Casimir inequalities for the spin-½ Heisenberg four-leg tube

Each cell n ∈ ℤ has spins aₙ, bₙ, cₙ and dₙ of length ½ (ħ = 1), and

H = Σₙ [aₙ·aₙ₊₁ + bₙ·bₙ₊₁ + cₙ·cₙ₊₁ + dₙ·dₙ₊₁ + aₙ·bₙ + aₙ·cₙ + bₙ·dₙ + cₙ·dₙ].

Bound the ground-state energy per cell, e, in exact rationals by adding angular momenta.

Bounds and percentage ranges are rounded outwards (lower ends down, upper ends up), but a fraction's decimal after ≈ is rounded to the nearest. The gap and percentages come from the printed bounds.

Averaged over n, let x = ⟨aₙ·aₙ₊₁ + bₙ·bₙ₊₁ + cₙ·cₙ₊₁ + dₙ·dₙ₊₁⟩/4 and y = ⟨aₙ·bₙ + aₙ·cₙ + bₙ·dₙ + cₙ·dₙ⟩/4, so that e = 4x + 4y. A block here is two groups of spins, with one coupling inside each and one between them. The pairs in a group of total length A add up to [A(A + 1) − Σs(s + 1)]/2, and groups of lengths A ≥ B have a scalar product in [−B(A + 1), AB]. A block's lowest level, averaged over its images under the lattice's symmetries, is a linear inequality on the means, and a linear program combines these.

Single bonds give x ≥ −3/4 and y ≥ −3/4, so e ≥ −3 − 3 = −6.

Blocks of three spins:
- a₁·(b₁ + a₂) ≥ −½×(1 + 1), so x + y ≥ −1 (the last optimum had −3/2).
Then e = 4(x + y) ≥ −4. An optimal point is x = −1/2, y = −1/2.

Blocks of four spins:
- a₁·(b₁ + c₁ + a₂) ≥ −½×(3/2 + 1), so x + 2y ≥ −5/4 (was −3/2).
- a₂·(a₁ + b₂ + a₃) ≥ −½×(3/2 + 1), so 2x + y ≥ −5/4 (was −3/2).
Then e = (4/3)(x + 2y) + (4/3)(2x + y) ≥ −5/3 − 5/3 = −10/3 ≈ −3.3333. An optimal point is x = −5/12, y = −5/12.

Blocks of five spins:
- a₂·(a₁ + b₂ + c₂ + a₃) ≥ −½×(2 + 1), so x + y ≥ −3/4 (was −5/6).
Then e = 4(x + y) ≥ −3. An optimal point is x = −1/2, y = −1/4. Such blocks of six gain nothing in x and y alone.

All two-group blocks of up to six among nine consecutive spins (ordered a₁, b₁, c₁, d₁, a₂, …), with 8 unknowns, stay at −3.

From above, take products of blocks in which two groups at full length are coupled to their least total spin. The projection theorem gives the moments, and a bond between blocks has their product. Periods of 1 and 2 cells were searched.
- Single spins, repeated every two cells: point a₁, d₁, b₂, c₂ up and b₁, c₁, a₂, d₂ down. Then x = −1/4 and y = −1/4, so e ≤ −2.
- Pairs: nothing lower was found.
- Up to four spins, repeated every two cells: couple b₁ + c₁ + a₂ (spin 3/2) with a₁ to total spin 1, pointing up, so that, for example, ⟨a₁·b₁⟩ = −5/12, ⟨bᶻ₁⟩ = 5/12 and ⟨aᶻ₁⟩ = −1/4; likewise d₁ + b₂ + c₂ with d₂, pointing down. Then x = (−2×5/12 − 2×5/48 − 4×25/144)/8 = −125/576 and y = (−4×5/12 − 4×25/144)/8 = −85/288, so e ≤ −295/144 ≈ −2.0486.

Numerically, weighted clusters of 13 spins certify e ≥ −2.866 (0.8 s for the best cluster tried), and a matrix-product state of bond dimension 32 certifies e ≤ −2.729 (1 s). The gap between the rational bounds −3 and −295/144 is 0.951, about 35% of |e| ≈ 2.729. By the numerical bounds, the rational lower bound's own error is 14 to 29% of that gap.

The matrix-product state has x = −0.316 and y = −0.366 (uncertified).

With coupling J on the y bonds, e = 4x + 4Jy. Other blocks then matter too:
- a₂·(a₁ + a₃) ≥ −½×(1 + 1), so x ≥ −1/2.
- a₁·(b₁ + c₁) ≥ −½×(1 + 1), so y ≥ −1/2.

J | optimal x, y | e ≥
0 to 1 | −1/2, −1/4 | −2 − J
1 to 4 | −1/4, −1/2 | −1 − 2J